Ising star of six spins with a mode that reaches two spins

With Pauli matrices X, Y, Z, and no cut-off on the quanta, whose energy is the unit,
H = h + a†a + gV(a + a†), g = 0.6,
h = 0.25(X₁ + X₂ + X₃ + X₄ + X₅ + X₆) + 0.25(Z₁Z₂ + Z₁Z₃ + Z₁Z₄ + Z₁Z₅ + Z₁Z₆),
V = Z₂ + Z₅.
Enclose the lowest energy E.

Bounds are rounded outwards (lower ones down, upper ones up). Gaps come from the printed numbers.

h has the lowest level −1.851. With |A|² = A†A, dropping |a + gV|² leaves h − 0.36V² ≥ −3.115, where
V² = 2 + 2Z₂Z₅.
The bound ignores the commutators
C = [h, V] = −0.5i(Y₂ + Y₅),
D = [V, C] = −X₂ − X₅,
C†C = 0.5 + 0.5Y₂Y₅.

Eigenstates have ⟨[H, Va]⟩ = ⟨(C − V)a − gV²⟩ = 0. Adding cg times this and its adjoint turns the square into |a + g(1 − c)V − gcC|², and leaves h − g²[(1 + c²)V² − c(1 − c)D + c²C†C]. Its lowest level, a lower bound on E for any c, is at least −3.111 at c = 0.02, −3.110 at 0.03, −3.108 at 0.05, −3.111 at 0.1 and −3.123 at 0.15 (near the best of eleven values tried, 20 ms in all). For c = 0.05 the operator is
h − 0.3609V² + 0.0171D − 0.0009C†C = −0.72225 + 0.25(X₁ + X₃ + X₄ + X₆) + 0.2329(X₂ + X₅) + 0.25(Z₁Z₂ + Z₁Z₃ + Z₁Z₄ + Z₁Z₅ + Z₁Z₆) − 0.00045Y₂Y₅ − 0.7218Z₂Z₅.

The adiabatic bound works with the coordinate q = (a + a†)/2 instead. The zero-point energy of an oscillator of frequency κ gives a†a ≥ (1 − κ²)q² − (1 − κ)/2, and what is left can be minimized at each q. The lowest level of h + 1.2qV is concave in q, so it lies above its chords, and its slope is at most 2.4 in size. At q = 0, ±0.2, …, ±1.4 it is at least −1.851, −2.199, −2.639, −3.099, −3.566, −4.038, −4.511, −4.987. With κ = 0.15 the worst piece is −1.655 − 2.38q + 0.9775q² − 0.425, at q ≈ 1.217, so E ≥ −3.529. A finer and wider grid gives −3.529 at κ = 0.15, and a coherent state at q = 1.2 gives E ≤ −3.070.

Ritz gives −2.489 with 1 quantum, −2.814 with 2, −3.039 with 4 and −3.07752 with 8. From below, E ≥ x if every 64×64 pivot Fₙ = h + n − x − (n + 1)g²VFₙ₊₁⁻¹V is positive, where a completed square shows Fₙ ≥ n/2 for large n. With that and Ritz at 21 quanta, E is in [−3.0776400, −3.0776399] (0.1 s). Relative to the shift from h's level (≈ 1.23) the gaps are 3.0% (square), 2.5% (commutator) and 37% (adiabatic).

uncertified means | h | V² | D | C†C
lowest level at c = 0 | −1.74 | 3.83 | 0.65 | 0.38
at c = 0.05 | −1.73 | 3.85 | 0.60 | 0.38
Ritz state, with ⟨a†a⟩ ≈ 1.4 | −1.67 | 3.93 | 0.35 | 0.49

As g varies, with the lower bounds on the left:
g | square | commutator (c) | adiabatic (κ) | E | coherent state
0.15 | −1.916 | −1.913 (0.15) | −2.063 (0.75) | [−1.905, −1.904] | −1.865
0.3 | −2.129 | −2.122 (0.1) | −2.411 (0.45) | [−2.096, −2.095] | −2.057
0.45 | −2.524 | −2.515 (0.1) | −2.890 (0.3) | [−2.481, −2.480] | −2.462
0.6 | −3.115 | −3.108 (0.05) | −3.529 (0.15) | [−3.078, −3.077] | −3.070
0.9 | −4.875 | −4.871 (0.03) | −5.335 (0.1) | [−4.854, −4.853] | −4.851
1.2 | −7.379 | −7.376 (0.02) | −7.854 (0.05) | [−7.365, −7.364] | −7.364